Bounds on the spin states of two spin-3/2 ions joined by a ligand at 135°

The cluster has eight orbitals and 10 electrons, with model parameters in eV:
- ions A and B: orbitals d₁, d₂ and d₃ at ε = −11; U = 6, J = 1
- ligand L: orbitals x and y at ε = −8; U = 4, J = 0.8
Each atom has Σ εᵢnᵢ + U Σ nᵢ↑nᵢ↓, plus Kanamori's (U − 5J/2)nᵢnⱼ − 2J Sᵢ·Sⱼ + J(c†ᵢ↑c†ᵢ↓cⱼ↓cⱼ↑ + h.c.) for each pair of its orbitals. The hopping −t Σσ (c†ᵢσ cⱼσ + h.c.) has t = 1.39 for A(d₁)–L(x); t = −1.39 for B(d₁)–L(x); t = 0.57 for A(d₁)–L(y) and B(d₁)–L(y).

E(S) is this finite model's lowest energy with total spin S, measured from −64 eV, the rounded minimum without hopping. Which spin is lowest, and how much of the Hilbert space does a proof need?

Bounds are rounded outwards (lower ones down, upper ones up, after a tiny safety margin that can shift even round values). Unless stated otherwise, differences and percentages come from the printed numbers.

Write n(s) for an atom with n electrons and spin s. The atomic multiplets used below are
- A and B: 2(1) at −19; 2(0) at −17; 3(3/2) at −24; 3(1/2) at −21; 4(1) at −21; 4(0) at −19
- L: 2(1) at −14.4; 2(0) at −12.8 and −11.2; 3(1/2) at −16; 4(0) at −16

Sort the states of spin S into classes by the multiplet on each atom, merging classes that differ by a symmetry of the bond pattern. If a state's parts have lengths xₖ, then ⟨H⟩ ≥ Σ fₖxₖ² − 2Σ τₖₗxₖxₗ, where fₖ is class k's atomic energy and τₖₗ, for l < k, is the norm of the hopping between two classes. So this comparison matrix's lowest eigenvalue bounds E(S) from below. H also conserves the parity of the electron count in each of {A(d₁), L(x), L(y), B(d₁)}, A(d₂), A(d₃), B(d₂) and B(d₃), so each parity sector can have its own matrix, and E(S) is at least the least of their bounds. Numerically a lowest state lies in (even, odd, odd, odd, odd) for S = 0 and 3. There the matrix has 13 classes for S = 0 and three classes for S = 3.

class | A L B | f | τ to earlier rows, S = 0 | τ to earlier rows, S = 3 | x² at the bound, S = 0 | true weight
1 | 3(3/2) 4(0) 3(3/2) | 0 | – | – | 0.670 | 0.722
2 | 4(1) 3(1/2) 3(3/2) | 3 | 2.12 to 1 | 2.12 to 1 | 0.287 | 0.258
3 | 3(1/2) 4(0) 3(1/2) | 6 | – | no such state | 0.0006 | 0.00005
4 | 4(1) 3(1/2) 3(1/2) | 6 | 2.12 to 3 | no such state | 0.006 | 0.001
5 | 4(1) 2(1) 4(1) | 7.6 | 1.23 to 2, 1.73 to 4 | 2.12 to 2 | 0.008 | 0.002
6 | 4(0) 3(1/2) 3(1/2) | 8 | 2.12 to 3 | no such state | 0.00007 | <10⁻⁵
7 | 4(1) 4(0) 2(1) | 8 | 1.73 to 2, 1.23 to 4 | no such state | 0.012 | 0.006
8 | 4(1) 2(0) 4(1) | 9.2 | 1.73 to 2, 1.23 to 4 | no such state | 0.009 | 0.008
9 | 4(1) 2(1) 4(0) | 9.6 | 1.50 to 4, 1.50 to 6 | no such state | 0.0001 | <10⁻⁵
10 | 4(1) 2(0) 4(1) | 10.8 | 1.73 to 2, 1.23 to 4 | no such state | 0.007 | 0.003
11 | 4(0) 4(0) 2(0) | 12 | 2.12 to 6 | no such state | <10⁻⁵ | <10⁻⁵
12 | 4(0) 2(0) 4(0) | 13.2 | 2.12 to 6 | no such state | <10⁻⁵ | <10⁻⁵
13 | 4(0) 2(0) 4(0) | 14.8 | 2.12 to 6 | no such state | <10⁻⁵ | <10⁻⁵

With their entries unrounded, the matrices' lowest eigenvalues are at least −1.390 and −1.218. Next, keep all states below a cut in f. Alone they give an upper bound. Keeping their coupling to the rest, whose own block is replaced by floors from its comparison matrix, gives a lower bound. For S = 0 the cuts keep 1, 13, 339 and 750 of 1176 states. The last row is a verified diagonalization, and the others took 20 s in all.

method | E(0) | E(1) | E(2) | E(3)
classes by charge alone | ≥ −2.426 | ≥ −2.426 | ≥ −2.033 | ≥ −1.266
classes by multiplet | ≥ −1.517 | ≥ −2.372 | ≥ −2.149 | ≥ −1.266
classes by multiplet and parity | ≥ −1.390 | ≥ −1.738 | ≥ −1.711 | ≥ −1.218
cut at 1 eV | [−1.390, 0.001] | [−1.738, 0.001] | [−1.711, 0.001] | [−1.218, 0.001]
cut at 6 eV | [−1.390, −1.100] | [−1.738, −1.100] | [−1.235, −1.100] | [−1.161, −1.100]
cut at 10 eV | [−1.267, −1.228] | [−1.251, −1.217] | [−1.217, −1.195] | [−1.161, −1.160]
cut at 16 eV | [−1.267, −1.266] | [−1.251, −1.250] | [−1.217, −1.216] | [−1.161, −1.160]
all states | [−1.2668, −1.2667] | [−1.2507, −1.2506] | [−1.2167, −1.2166] | [−1.1606, −1.1605]

For S = 0 the multiplet bound in the sector shown misses the last row's upper end by 0.1233 eV, or 9.7% of |E(0)|, which measures the gain from hopping. Making the true state's couplings between classes all negative accounts for 0.2% of the unrounded slack; that part is interference around loops of classes. Finer classes needn't help: for S = 2, splitting the charge classes by multiplet lowers the bound. The ground state is a singlet, and the triplet is 16.0 to 16.2 meV higher. Given its upper bound, the rows down to the cut at 10 eV already exclude the other spins shown. Comparing the bounds by multiplet and parity with each other would wrongly favour S = 1. Successive intervals from S = 0 are in the ratio 1 : 2.11 : 3.48, where a Heisenberg coupling gives 1 : 2 : 3 and pure double exchange gives equal ones.

With every hopping scaled, the bound by multiplet and parity and a numerical eigenvector give these brackets.

factor | E(0) | E(1) | E(2) | E(3) | width/|E(0)|
0.25 | [−0.09343, −0.09263] | [−0.0953, −0.0924] | [−0.0955, −0.0922] | [−0.09233, −0.09178] | 0.86%
0.5 | [−0.368, −0.355] | [−0.395, −0.354] | [−0.398, −0.350] | [−0.3516, −0.3447] | 3.7%
1.5 | [−2.933, −2.517] | [−4.344, −2.476] | [−3.748, −2.383] | [−2.348, −2.195] | 17%
2 | [−4.862, −3.983] | [−8.188, −3.920] | [−6.101, −3.769] | [−3.611, −3.341] | 22%